How small can Th²⁶⁺ be?

The thorium ion Th²⁶⁺ has 64 electrons and a fixed nucleus, with H = Σᵢ(−½∇ᵢ² − 90/rᵢ) + W (continuum, nonrelativistic, atomic units), where W sums 1/rᵢⱼ over 2016 pairs. What do bounds on energies prove about ⟨Σrᵢ⟩, ⟨Σrᵢ²⟩ and ⟨Σ1/rᵢ²⟩ in an exact ground state, of energy E?

Bounds are rounded outwards (lower ones down, upper ones up), as are the two percentages that pin ⟨Σ1/rᵢ²⟩. The gap and percentages come from the printed numbers.

The Hartree–Fock determinant [Kr] 4d¹⁰ 4f¹⁴ 5s² 5p² ³P gives E ≤ −24086. So for an observable A and any number t, a lower bound L on H + tA gives, in the ground state, t⟨A⟩ ≥ L − E ≥ L + 24086. Smearing the 64 electrons to Gaussians of width s lowers their repulsion, and their difference from a screening charge (charges q shaped like exp(−r²/a²)) has a positive Coulomb energy. Dropping that square gives Onsager's inequality W ≥ Σᵢu(rᵢ) − D, with u(r) = maxₛ[Σq erf(r/√(a² + s²))/r − 1/(√(2π)s)] and D = ΣΣqq′/√(π(a² + a′²)). That leaves independent electrons, whose lowest levels we add up. At t = 0, (q, a) = (2, 0.017), (6.8, 0.052), (17.7, 0.13), (36.9, 0.34) gives D ≤ 7655.29 (the unrounded sum of self-energies near 93.9, 355, 961, 1598 and cross terms near 281, 305, 245, 970, 823, 2025). At a few radii, with one term for each Gaussian and the smeared electron's self-energy last, adding the terms as rounded:

r | best s | u(r) | screened charge 90 − ru
0.01 | 0.011 | 103 + 143 + 153 + 122 − 36 = 485 | 85.2
0.03 | 0.017 | 61 + 127 + 150 + 122 − 23 = 437 | 76.9
0.1 | 0.036 | 20.0 + 66.3 + 124.9 + 118.4 − 11.1 = 318.5 | 58.2
0.3 | 0.087 | 6.7 + 22.7 + 58.6 + 95.1 − 4.6 = 178.5 | 36.5
1 | 0.38 | 2.00 + 6.80 + 17.69 + 36.70 − 1.05 = 62.14 | 27.9

Lower bounds on the filled levels of −½∇² − 90/r + u are 1s² −3581.52, 2s² −644.31, 2p⁶ −625.70, 3s² −181.52, 3p⁶ −172.04, 3d¹⁰ −153.85, 4s² −63.97, 4p⁶ −59.54, 4d¹⁰ −51.15, 4f¹⁴ −39.52, 5s² −30.61, 5p² −28.70, so E ≥ −16808.22 − 7655.29 ≥ −24464. That gap, 378 or 1.6% of the upper bound's size, gets divided by t, so t can't be small, while a large t distorts the atom.

The virial theorem puts the kinetic energy at T ≤ 24464. Hardy's inequality gives ⟨Σ1/rᵢ²⟩ ≤ 8T ≤ 195712. Filling oscillator shells, 2 × 1.5 + 6 × 2.5 + 12 × 3.5 + 20 × 4.5 + 24 × 5.5 = 282, gives ⟨Σrᵢ²⟩ ≥ 282²/2T ≥ 1.62. Filling hydrogenic ones gives ⟨Σ1/rᵢ⟩ ≤ 2√((2/2 + 8/8 + 18/18 + 32/32 + 4/50)T) ≤ 632, so ⟨Σrᵢ⟩ ≥ 64²/632 ≥ 6.4. Adding tA to the one-electron potential, and refitting the screening, gives, around the best t:

A | t | L | ⟨A⟩
Σ1/rᵢ² | −0.015 | −25155 | ≤ 71267
Σ1/rᵢ² | −0.03 | −25952 | ≤ 62200
Σ1/rᵢ² | −0.07 | −28961 | ≤ 69643
Σ1/rᵢ² | 0.03 | −23312 | ≥ 25800
Σ1/rᵢ² | 0.07 | −22098 | ≥ 28400
Σ1/rᵢ² | 0.15 | −20309 | ≥ 25180
Σrᵢ | 150 | −22114 | ≥ 13.1
Σrᵢ | 300 | −20040 | ≥ 13.4
Σrᵢ | 700 | −15183 | ≥ 12.7
Σrᵢ² | 150 | −23608 | ≥ 3.18
Σrᵢ² | 300 | −22938 | ≥ 3.82
Σrᵢ² | 700 | −21511 | ≥ 3.67

With the term 300r², (q, a) = (1.6, 0.016), (4.8, 0.042), (12.4, 0.098), (45.1, 0.25) gives D ≤ 8841.25 and, per electron, the lower bounds 1s² −3549.59, 2s² −613.31, 2p⁶ −594.44, 3s² −148.68, 3p⁶ −139.50, 3d¹⁰ −122.09, 4s² −14.45, 4p⁶ −10.55, 4d¹⁰ −3.75, 4f¹⁴ 3.75, 5g⁴ 57.20, so H + tA ≥ −14096.10 − 8841.25 ≥ −22938. Hence ⟨Σrᵢ²⟩ ≥ (−22938 + 24086)/300 ≥ 3.82. Compared with t = 0, this filling has 4 more in 5g, with 2 fewer in 5s and 2 fewer in 5p.

With the term 300r, (q, a) = (1.4, 0.015), (5.2, 0.041), (11.6, 0.097), (45.4, 0.23) gives D ≤ 9297.02 and, per electron, the lower bounds 1s² −3528.49, 2s² −580.67, 2p⁶ −564.01, 3s² −99.35, 3p⁶ −91.60, 3d¹⁰ −77.49, 4s² 49.23, 4p⁶ 52.47, 4d¹⁰ 57.88, 4f¹⁴ 63.50, 5g⁴ 125.39, so H + tA ≥ −10742.94 − 9297.02 ≥ −20040. Hence ⟨Σrᵢ⟩ ≥ (−20040 + 24086)/300 ≥ 13.4.

The term −0.03/r² lowers the effective l of s states to √(¼ − 0.06) − ½ = −0.064. Then (q, a) = (1.8, 0.015), (6.8, 0.048), (18.4, 0.13), (36.5, 0.34) gives D ≤ 7767.03 and, per electron, the lower bounds 1s² −4140.78, 2s² −702.08, 2p⁶ −639.97, 3s² −194.09, 3p⁶ −174.63, 3d¹⁰ −154.56, 4s² −67.29, 4p⁶ −60.09, 4d¹⁰ −51.17, 4f¹⁴ −39.29, 5s² −31.59, 5p² −28.82, so H + tA ≥ −18184.80 − 7767.03 ≥ −25952. Hence ⟨Σ1/rᵢ²⟩ ≤ (−25952 + 24086)/(−0.03) ≤ 62200.

For comparison, per electron in the determinant's (not canonical) orbitals:

subshell | ⟨1/r²⟩ | ⟨r⟩ | ⟨r²⟩
1s | 16034 | 0.0168 | 0.000377
2s | 1816 | 0.0703 | 0.00579
2p | 607 | 0.0593 | 0.00425
3s | 425 | 0.175 | 0.0349
3p | 142 | 0.166 | 0.0319
3d | 83.4 | 0.144 | 0.0242
4s | 116 | 0.372 | 0.156
4p | 38.7 | 0.372 | 0.156
4d | 21.7 | 0.368 | 0.155
4f | 13.4 | 0.353 | 0.144
5s | 35.8 | 0.717 | 0.571
5p | 12.0 | 0.734 | 0.600
sum over all 64 | 42842 | 17.8 | 7.70

So ⟨Σ1/rᵢ²⟩, of which 1s supplies 75%, is pinned between 66% and 146% of the determinant's value. The bound on ⟨Σrᵢ⟩ reaches 75% (from T alone, 36%), and that on ⟨Σrᵢ²⟩, of which 4f supplies 26%, reaches 50% (from T alone, 21%). Neither gets an upper bound, since for t < 0 the energy is unbounded below.